Weighted Anderson clusters for a spin-½ Heisenberg strip with one site, two triangles and two squares per cell

Each site n ∈ ℤ has a spin Sₙ of length ½ (ħ = 1), and

H = Σₙ [Sₙ·Sₙ₊₁ + Sₙ·Sₙ₊₂ + Sₙ·Sₙ₊₄].

Bound the ground-state energy per site, e, by sharing each coupling among its copies in a finite cluster, equally and then optimally.

Gaps come from the printed, rounded bounds.

If the translates of K add up to H, then e is at least K's lowest level. All bounds are verified and rounded outwards. On S₁…S₅, equal shares give

K = (1/4) (S₁·S₂ + S₂·S₃ + S₃·S₄ + S₄·S₅) + (1/3) (S₁·S₃ + S₂·S₄ + S₃·S₅) + S₁·S₅.

The sectors of K begin at −1.042 for total spin ½ (5 multiplets), −0.563 for 3/2 (4) and 0.75 for 5/2 (1). The lowest is a root of 768λ³ + 768λ² − 44λ − 11. So e ≥ −1.042.

The lowest multiplet has ⟨S₁·S₂⟩ = −0.18, ⟨S₂·S₃⟩ = 0.002, ⟨S₃·S₄⟩ = 0.002 and ⟨S₄·S₅⟩ = −0.18; ⟨S₁·S₃⟩ = −0.002, ⟨S₂·S₄⟩ = −0.71 and ⟨S₃·S₅⟩ = −0.002. To first order, moving part of a positive coupling to a copy with a higher mean raises the level, though the joint optimum need not follow this for every copy. Optimizing and rounding gives

K = 0.4 S₁·S₂ + 0.1 S₂·S₃ + 0.1 S₃·S₄ + 0.4 S₄·S₅ + 0.52 S₁·S₃ − 0.04 S₂·S₄ + 0.52 S₃·S₅ + S₁·S₅.

The sectors of K begin at −0.919 for total spin ½, −0.741 for 3/2 and 0.75 for 5/2. So e ≥ −0.919. This cluster's −0.918 in the table below uses the shares before rounding.

Matrix-product states of bond dimension χ give e ≤ −0.466 (χ = 2), −0.528 (χ = 4), −0.583 (χ = 8), −0.61899 (χ = 16), −0.627 (χ = 32) and −0.630 (χ = 48). The table has each cluster's lower bound with equal shares, that level's total spin, and the bound with optimized shares. A gap is the distance to −0.630 as a fraction of |e| ≈ 0.630.

cluster | states | equal shares | total spin | gap | optimized | gap | time
S₁…S₅ | 32 | −1.042 | ½ | 65% | −0.918 | 46% | 0.02 s
S₁…S₆ | 64 | −0.963 | 0 | 53% | −0.869 | 38% | 0.03 s
S₁…S₇ | 128 | −0.865 | ½ | 37% | −0.854 | 36% | 0.04 s
S₁…S₈ | 256 | −0.879 | 0 | 40% | −0.853 | 35% | 0.2 s
S₁…S₉ | 512 | −0.791 | ½ | 26% | −0.705 | 12% | 0.3 s
S₁…S₁₀ | 1024 | −0.779 | 0 | 24% | −0.694 | 10% | 1 s
S₁…S₁₁ | 2048 | −0.725 | ½ | 15% | −0.688 | 9.2% | 1 s
S₁…S₁₂ | 4096 | −0.738 | 0 | 17% | −0.683 | 8.4% | 5 s
S₁…S₁₃ | 8192 | −0.706 | ½ | 12% | −0.678 | 7.6% | 7 s
S₁…S₁₄ | 16384 | −0.718 | 0 | 14% | −0.673 | 6.8% | 26 s

So −0.673 ≤ e ≤ −0.630. The lower bound comes from the row S₁…S₁₄, by a separate certificate that is not printed. Optimized, S₁…S₉ already beats the −0.706 of 13 spins with equal shares. On S₁…S₁₁ optimizing gains 0.037. With the rest kept equal, reweighting Sₙ·Sₙ₊₁ alone recovers 25% of the unrounded gain; Sₙ·Sₙ₊₂ alone, 24%; Sₙ·Sₙ₊₄ alone, 22% (separate gains need not add up).

On S₁…S₁₄, the rounded shares below, listed from left to right, prove e ≥ −0.674. This cluster's −0.673 in the table above uses the shares before rounding. At the optimum, some state of the lowest level gives all copies of a term one mean. The means are uncertified.

term | copies' means at equal shares | new shares | common mean at the optimum | trial state
Sₙ·Sₙ₊₁ | −0.35, −0.08, −0.39, −0.19, −0.28, −0.14, −0.24, −0.14, −0.28, −0.19, −0.39, −0.08, −0.35 | 0, 0, 0.01, 0.1, 0.17, 0.16, 0.12, 0.15, 0.18, 0.1, 0.01, 0, 0 | −0.234 | −0.238
Sₙ·Sₙ₊₂ | −0.17, −0.12, 0.03, −0.02, −0.06, −0.07, −0.07, −0.06, −0.02, 0.03, −0.12, −0.17 | 0.01, 0.03, 0.07, 0.11, 0.15, 0.13, 0.13, 0.15, 0.11, 0.07, 0.03, 0.01 | −0.056 | −0.060
Sₙ·Sₙ₊₄ | −0.46, −0.46, −0.43, −0.41, −0.30, −0.30, −0.41, −0.43, −0.46, −0.46 | 0.09, 0.09, 0.07, 0.07, 0.18, 0.18, 0.07, 0.07, 0.09, 0.09 | −0.382 | −0.333

Periodic rings have the uncertified energies per site −0.6654 for 14 sites (inside [−0.673, −0.630]), −0.5785 for 15 (above) and −0.6592 for 16 (inside).

With coupling J on Sₙ·Sₙ₊₄, the cluster S₁…S₅ has these rounded best shares. The upper bounds use χ ≤ 16.

J | equal-share bound | shares of Sₙ·Sₙ₊₁ | Sₙ·Sₙ₊₂ | e ≥ | e ≤
0.25 | −0.588 | 0.25, 0.25, 0.25, 0.25 | 0.5, 0, 0.5 | −0.5625 | −0.472
0.5 | −0.698 | 0.28, 0.22, 0.22, 0.28 | 0.42, 0.16, 0.42 | −0.642 | −0.492
1.5 | −1.405 | 0.5, 0, 0, 0.5 | 0.6, −0.2, 0.6 | −1.230 | −0.785
2 | −1.773 | 0.5, 0, 0, 0.5 | 0.55, −0.1, 0.55 | −1.565 | −0.964